Stark shift of 1-fluorocyclopentene at 2 kV/cm

Treat 1-fluorocyclopentene (SMILES FC1=CCCC1), in one puckered conformation, as a rigid rotor with principal axes a, b and c, ignoring nuclear spin and any torsion or inversion (whose tunnelling can average away a component of a real dipole). Its calculated dipole (B3LYP/def2-SVPD) is 1.72 D along the a axis, 0.25 D along the b axis and 0.12 D along the c axis. With no angular momentum about the field, a state is a function of the field's direction n = (x, y, z) in the frame (a, b, c). In GHz, with its rounded rotational constants, a coupling of 0.5034 per D·kV/cm and L = −i n×∇ on the unit sphere,

H = 7.13 L_x² + 3.12 L_y² + 2.28 L_z² − 1.73x − 0.25y − 0.12z.

Bound its lowest eigenvalue E, and how well 2 kV/cm orients the dipole. All claims are about this model, not about experiment.

Bounds, including derived ones and any figure marked "at least", are rounded outwards (lower ones down, upper ones up), and the field term's minimum is rounded down. Gaps and percentages come from the printed bounds.

The field term alone gives E ≥ −1.75209. To use the kinetic energy, take Barta's bound E ≥ min Hψ/ψ with ψ = exp(k·n). The linear part of this local energy is (5.4k_x − 1.73)x + (9.41k_y − 0.25)y + (10.25k_z − 0.12)z, and the rest is −7.13(n×k)_x² − 3.12(n×k)_y² − 2.28(n×k)_z². Cancelling the linear part, with k ≈ (0.32, 0.0266, 0.0117), proves E ≥ −0.326. The better choice k = (0.29, 0.025, 0.011) has

Hψ/ψ ≈ −0.164x − 0.0148y − 0.0073z − 0.0018x² + 0.0331xy + 0.0199xz − 0.1926y² + 0.0039yz − 0.2668z².

Add 0.268(x² + y² + z² − 1), which is zero, and complete the squares:

0.2662(x + 0.0621y + 0.03739z − 0.308)² + 0.07436(y + 0.01806z − 0.0307)² + 0.0007554(z − 0.6856)² − 0.2937.

Done in exact fractions, this gives E ≥ −0.294.

From above, k = (0.312, 0.026, 0.012) has |⟨n⟩| = coth 2|k| − 1/(2|k|) = 0.2036033, with |k| = 0.3133113, and energy (0.2036033/0.3133113)(2.7·0.312² + 4.705·0.026² + 5.125·0.012² − 1.73·0.312 − 0.25·0.026 − 0.12·0.012). Hence E ≤ −0.18257.

For a convergent ladder, keep the spherical harmonics up to J, and within the rest replace the field term by its minimum, about −1.75209. That lowers H and leaves only shell J + 1 coupled; higher shells lie above 2.28(J + 2)(J + 3) − 1.75209. At J = 0 the coupled levels solve E = −1.73²/[3(3.648 − E)] − 0.25²/[3(7.658 − E)] − 0.12²/[3(8.498 − E)], and the bound is the least of all these.

J | lower | Ritz (upper) | gap/|E| | time
0 | −0.26 | 0 | 142% | 5 ms
1 | −0.1832 | −0.1813 | 1.0% | 7 ms
2 | −0.1829441 | −0.1829415 | 0.0014% | 7 ms
3 | −0.18294392 | −0.18294391 | 5.5×10⁻⁶% | 7 ms

So the exponentials miss E by 61% from below and 0.20% from above, and the ladder passes them at J = 0 and J = 2. Second-order perturbation theory, −(1.73²/5.4 + 0.25²/9.41 + 0.12²/10.25)/3 = −0.18743, is too low by at least 0.0044. Harmonic libration about the field, with quanta 2.839 and 3.351, gives half their sum less 1.75209, or 1.3429, too high by at least 1.5. Taken alone, the dipole along a gives [−0.18036, −0.18035], the dipole along b gives [−0.0022136, −0.0022135] and the dipole along c gives [−0.00046828, −0.00046827]; their sum is too low by at least 8.7×10⁻⁵.

E is concave in the field, and its slope against the relative field is −√(1.73² + 0.25² + 0.12²)⟨cos⟩, for the angle between dipole and field. At 1.98 and 2.02 kV/cm it is at least −0.179387 and −0.186534, against at most −0.182943 midway. So (−0.179387 + 0.182943)/0.01 ≤ √(1.73² + 0.25² + 0.12²)⟨cos⟩ ≤ (−0.182943 + 0.186534)/0.01, and for 1-fluorocyclopentene ⟨cos⟩ lies in [0.2029, 0.2050]. The last Ritz state has ⟨n⟩ = (0.204, 0.017, 0.008), uncertified, for a dipole along (0.987, 0.143, 0.068). The next eigenvalue of this H, 5.4 above E without a field, lies in [5.504596, 5.504597] by the last row's matrices, which is 5.68753 to 5.68755 above it.

Gaps and ratios use the printed bounds unless stated. Intermediate decimals and uncertified values are each rounded from full precision. The comparisons with E use the table's best bounds, which are tighter than the worked exponentials'.